Spectral gap of a quantum graph with twelve vertices and 20 wires

The wires are AB, AI, DF, EJ, FH, GK of length 1; DG, EG, HI of length 2; BC, BE, CD, CG, HJ, IK of length 3; AL, BF, BJ, FG, JK of length 4. The Hamiltonian is −d²/dx², with ψ continuous and outgoing slopes that add up to zero at each vertex, so λ₁ = 0. Bound the gap λ₂. Which wire's length matters most?

Bounds are rounded outwards (lower ones down, upper ones up). Percentages and ratios come from the printed bounds.

Cutting AL disconnects the graph, so rearrangement compares it only with an interval of the same length 50 (Nicaise): λ₂ ≥ π²/2500 ≥ 0.00394.

From above, take ψ linear on each wire, with A = 3, B = 1, C = −2, D = −2, E = −1, F = −1, G = −2, H = 0, I = 1, J = −1, K = −1, L = 11.

wire | ℓ | ∫ψ′² | ∫ψ | ∫ψ²
AB | 1 | 4 | 2 | 13/3
AI | 1 | 4 | 2 | 13/3
AL | 4 | 16 | 28 | 652/3
BC | 3 | 3 | −3/2 | 3
BE | 3 | 4/3 | 0 | 1
BF | 4 | 1 | 0 | 4/3
BJ | 4 | 1 | 0 | 4/3
CD | 3 | 0 | −6 | 12
CG | 3 | 0 | −6 | 12
DF | 1 | 1 | −3/2 | 7/3
DG | 2 | 0 | −4 | 8
EG | 2 | 1/2 | −3 | 14/3
EJ | 1 | 0 | −1 | 1
FG | 4 | 1/4 | −6 | 28/3
FH | 1 | 1 | −1/2 | 1/3
GK | 1 | 1 | −3/2 | 7/3
HI | 2 | 1/2 | 1 | 2/3
HJ | 3 | 1/3 | −3/2 | 1
IK | 3 | 4/3 | 0 | 1
JK | 4 | 0 | −4 | 4
all | 50 | 145/4 | −7/2 | 874/3

With its mean removed, λ₂ ≤ (145/4)/(874/3 − (−7/2)²/50) = 21750/174653 ≤ 0.1246.

On all such functions, ∫ψ′² − 0.117∫ψ² has the diagonal (2.016, 1.582, 0.649, 1.599, 1.599, 2.11, 2.115, 1.599, 1.599, 1.365, 1.271, 0.094) and the off-diagonals −1.0195 for ℓ = 1, −0.539 for ℓ = 2, −0.3918 for ℓ = 3 and −0.328 for ℓ = 4. Of its pivots 2.02, 1.07, 0.505, 1.30, 1.40, 0.979, −0.771, 2.82, 1.41, 1.31, 1.32, 0.0060, one is negative, so these functions' gap exceeds 0.117. The rest of a general ψ vanishes at the vertices, adds its energy without a cross term, and costs at least π²/16. By Cauchy–Schwarz, 1/λ₂ ≤ 1/0.117 + 16/π², so λ₂ ≥ 0.09834. Dividing the wires into equal elements, the same two arguments give:

length | nodes | lower | upper | width/upper | time
1 | 42 | 0.1050 | 0.1062 | 1.1% | 2 ms
1/2 | 92 | 0.10522 | 0.10551 | 0.27% | 5 ms
1/4 | 192 | 0.105259 | 0.105330 | 0.067% | 30 ms
1/8 | 392 | 0.105268 | 0.105287 | 0.018% | 0.1 s

On a wire of length ℓ, a solution of energy k² is fixed by its end values, which allows an exact count. The number of levels below k² is Σ⌊kℓ/π⌋ plus the number of negative Gaussian pivots of the vertex matrix with diagonal Σ cot kℓ and off-diagonals −1/sin kℓ.

Here every kℓ is below π, so only the pivots count.

k | pivots, A to L | count
0.32445 | 6.23, 3.31, 1.60, 4.06, 4.38, 3.07, −1.97, 9.72, 4.55, 4.19, 4.13, 3.7×10⁻⁵ | 1
0.32446 | 6.23, 3.31, 1.60, 4.06, 4.38, 3.07, −1.98, 9.72, 4.55, 4.19, 4.13, −2.2×10⁻⁵ | 2

The count alone gives 0.1052678 ≤ λ₂ ≤ 0.1052743, and its lower bound is 27 times the first one. The elements' best lower bound is sharper, so in all 0.105268 ≤ λ₂ ≤ 0.1052743.

Shortening a wire cannot lower λ₂. Here each in turn loses a length of 1/2.

wire | trial ψ at its vertices | new λ₂ ≥ | new λ₂ ≤ | change of midpoint
AL | 3, 11 | 0.12456 | 0.12457 | +18%
BC | 1, −2 | 0.10622 | 0.10623 | +0.91%
AB | 3, 1 | 0.11277 | 0.11278 | +7.1%
AI | 3, 1 | 0.10970 | 0.10971 | +4.2%
BE | 1, −1 | 0.10584 | 0.10585 | +0.55%
BF | 1, −1 | 0.10571 | 0.10572 | +0.42%
BJ | 1, −1 | 0.10560 | 0.10561 | +0.32%
IK | 1, −1 | 0.10645 | 0.10646 | +1.1%
DF | −2, −1 | 0.10591 | 0.10593 | +0.62%
EG | −1, −2 | 0.10576 | 0.10577 | +0.47%
FG | −1, −2 | 0.10575 | 0.10576 | +0.46%
FH | −1, 0 | 0.10606 | 0.10607 | +0.75%
GK | −2, −1 | 0.10599 | 0.10600 | +0.69%
HI | 0, 1 | 0.10675 | 0.10676 | +1.4%
HJ | 0, −1 | 0.10539 | 0.10540 | +0.12%
CD | −2, −2 | 0.10572 | 0.10573 | +0.43%
CG | −2, −2 | 0.10573 | 0.10574 | +0.44%
DG | −2, −2 | 0.10572 | 0.10573 | +0.43%
EJ | −1, −1 | 0.10540 | 0.10541 | +0.13%
JK | −1, −1 | 0.10551 | 0.10552 | +0.23%

Among these, the largest rise is 18%, for AL.